Two bosons in a one-dimensional trap with a point barrier

Two identical bosons A of mass 1 move on a continuous line, each in a harmonic trap with ħ = ω = 1, at whose centre sits a fixed point barrier B. Pairs repel by gδ(x − x′), with g(AA) = 5 and g(AB) = 0.5. E is the lowest level of even parity.

Bounds are rounded outwards (lower ones down, upper ones up). Gaps come from the printed numbers.

In mass-scaled coordinates this is a plane oscillator, where a pair of reduced mass μ makes a δ line of strength γ = g√μ: 5√(1/2) = 3.5355 for AA and 0.5√1 = 0.50000 for AB. Each ordering fills a wedge of angle φ, with cos²φ = (1/2) × 1/1² = 1/2 (45.00°) for AAB and φ = 90° for ABA. Free levels are 1, 3, 3, 5, 5, 5, 7, 7, …, and hard cores on all three pairs give 1 + 180°/90.00° in ABA, so 1 ≤ E ≤ 3.

In the free state with (0, 0) quanta along and across AA, √π V = 3.5355 + 2 × 0.50000 ≈ 4.536, so first order estimates 1 + 4.536/√π = 3.559, beyond even the hard-core value.

Weinstein weakens each line by letting it act on only n Hermite modes. With G their free resolvent, each negative eigenvalue of 1/γ + G(ε) is a level lifted above ε. Take ε = 1.96 and the mode exp(−x²/2), which leaves 1.46 for the motion across. On one line G = Γ(−0.48)/2Γ(0.02) = −0.0359. Between lines √π G = Σⱼ C(2j, j) 4⁻ʲ cos²ʲφ/(2j + 1 − ε):
AA and AB: −1/0.96 + (1/4)/1.04 + (3/32)/3.04 + (5/128)/5.04 + (35/2048)/7.04 + …, so the whole series gives G = −0.4282
AB and the other AB: −1/0.96, so G = −0.5877.
On AA and the normalized sum of the AB modes (whose coupling to AA gains √2), 1/γ + G = [[0.2828 − 0.0359, −0.6056], [−0.6056, 2.0000 − 0.0359 − 0.5877]], with eigenvalues −0.016 and 1.64. Of one free level under 1.96, none can stay, so E ≥ 1.96. At 2.01, [[0.292, −0.554], [−0.554, 1.450]] lifts zero of one, too few.

Rayleigh–Ritz with polynomials in each wedge's polar coordinates gives upper bounds. Gaps are relative to the shift from 1, about 1.04.
n | trial functions | lower | upper | gap | time
1 | 6 | 1.969 | 2.044 | 7.2% | 80 ms
2 | 15 | 2.0303 | 2.0397 | 0.90% | 90 ms
4 | 45 | 2.0373 | 2.0394 | 0.20% | 0.11 s
8 | 91 | 2.03880 | 2.03938 | 0.056% | 0.15 s
16 | 191 | 2.03919 | 2.03938 | 0.018% | 0.29 s
32 | 305 | 2.039313 | 2.039373 | 0.0058% | 0.70 s
So 2.039313 ≤ E ≤ 2.039373. Eight modes give 1.466 without AA (whose trial ⟨V⟩ is 0.159) and 1.726 without AB (whose trial ⟨V⟩ is 0.257).

The same methods enclose the other low levels of this symmetry.
level | free | bounds (lower at n = 8) | all cores hard
second | 3 | [3.73359, 3.73385] | 1 + 180°/45.00° ≈ 5.000 in AAB
third | 3 | [3.9746, 3.9758] | 3 + 180°/90.00° ≈ 5.000 in ABA
fourth | 5 | [5.65012, 5.65066] | 3 + 180°/45.00° ≈ 7.000 in AAB
fifth | 5 | [5.841551, 5.841591] | 5 + 180°/90.00° ≈ 7.000 in ABA
sixth | 5 | [5.9226, 5.9244] | 1 + 540°/90.00° ≈ 7.000 in ABA

Scaling all couplings:
g(AA), g(AB) | lower at n = 16 | upper
0.5, 0.05 | 1.2262498 | 1.2262520
2.5, 0.25 | 1.746809 | 1.746885
10, 1 | 2.31681 | 2.31710
50, 5 | 2.79340 | 2.79368